Energy bounds for the spin-½ Heisenberg–XX chain with bronze-mean bonds

An infinite chain has spins Sₙ of length ½ (ħ = 1). A bond of type A adds 0.75 Sₙ·Sₙ₊₁ to H, and one of type B adds SˣₙSˣₙ₊₁ + SʸₙSʸₙ₊₁. The letters are those of the infinite word that A → AAAB, B → A generates. Bound the ground-state energy per site, e.

Bounds are rounded outwards (lower ones down, upper ones up). Gaps come from the printed bounds.

The word begins AAABAAABAAABAAAABAAABAAA. The letter counts transform by [[3, 1], [1, 0]], with leading eigenvalue (3 + √13)/2, so A and B have frequencies (1 + √13)/6 and (5 − √13)/6. Counting longer words in the substituted ones gives theirs likewise. Share each term equally among the windows of three spins that hold it. H is the sum of the windows' operators, so e is at least the mean of their lowest levels.

bonds | frequency | operator | lowest level
AA | (−2 + √13)/3 | 0.375 S₁·S₂ + 0.375 S₂·S₃ | −0.375
AB | (5 − √13)/6 | 0.375 S₁·S₂ + 0.5 (Sˣ₂Sˣ₃ + Sʸ₂Sʸ₃) | −(1 + 4√7)/32 ≈ −0.3620
BA | (5 − √13)/6 | 0.5 (Sˣ₁Sˣ₂ + Sʸ₁Sʸ₂) + 0.375 S₂·S₃ | −(1 + 4√7)/32 ≈ −0.3620

So e ≥ −0.3690.

On five spins equal shares give −0.3555. Shares may depend on the word, if they still add up along the chain. These optimized and rounded ones do better:

bonds | frequency | operator | lowest level
AAAA | (−7 + 2√13)/3 | 0.15 S₁·S₂ + 0.2 S₂·S₃ + 0.25 S₃·S₄ + 0.15 S₄·S₅ | −0.3540
AAAB | (5 − √13)/6 | 0.15 S₁·S₂ + 0.25 S₂·S₃ + 0.3 S₃·S₄ + 0.25 (Sˣ₄Sˣ₅ + Sʸ₄Sʸ₅) | −0.4090
AABA | (5 − √13)/6 | 0.1 S₁·S₂ + 0.2 S₂·S₃ + 0.25 (Sˣ₃Sˣ₄ + Sʸ₃Sʸ₄) + 0.1 S₄·S₅ | −0.2694
ABAA | (5 − √13)/6 | 0.1 S₁·S₂ + 0.25 (Sˣ₂Sˣ₃ + Sʸ₂Sʸ₃) + 0.2 S₃·S₄ + 0.1 S₄·S₅ | −0.2694
BAAA | (5 − √13)/6 | 0.25 (Sˣ₁Sˣ₂ + Sʸ₁Sʸ₂) + 0.3 S₂·S₃ + 0.3 S₃·S₄ + 0.15 S₄·S₅ | −0.4309

So e ≥ −0.3454.

From above, cut the chain into blocks in symmetrized ground states, so that cut bonds average to zero. For example, open blocks have ground energies −0.563 for A, −0.500 for B, −1.212 for AAA, −1.158 for AAB and −1.208 for ABA. Optimized cuts give e ≤ −0.273 for blocks of up to 2 spins, −0.296 for 4, −0.305 for 6, −0.310 for 8, −0.313 for 10, −0.315 for 12 and −0.317 for 14. With up to six, the main blocks are AAABA (25% of the spins), ABAAA (25%) and AABAA (22%). After 6 substitutions A and B become blocks of 1549 and 469 spins that tile the chain with the frequencies of A and B. On them, matrix-product states of bond dimension 16 have energies of at most −506.75 and −153.36, so the mean energy over the mean length gives e ≤ −0.3271.

In the optimized lower bounds below, each window may pass to the next any operator on their common spins, which can beat the shares printed above. A gap is the distance to −0.3271, as a fraction of |e| ≈ 0.3271.

spins | words | equal shares | gap | optimized | gap | time
3 | 3 | −0.3690 | 13% | −0.3690 | 13% | 0.1 s
4 | 4 | −0.396 | 21% | −0.368 | 13% | 0.3 s
5 | 5 | −0.3555 | 8.7% | −0.344 | 5.2% | 0.5 s
6 | 6 | −0.367 | 12% | −0.344 | 5.2% | 0.9 s
7 | 7 | −0.349 | 6.7% | −0.3363 | 2.8% | 9 s

Hence −0.3363 ≤ e ≤ −0.3271. The lower bound comes from the optimized windows of seven spins in this table, by a separate certificate that is not printed.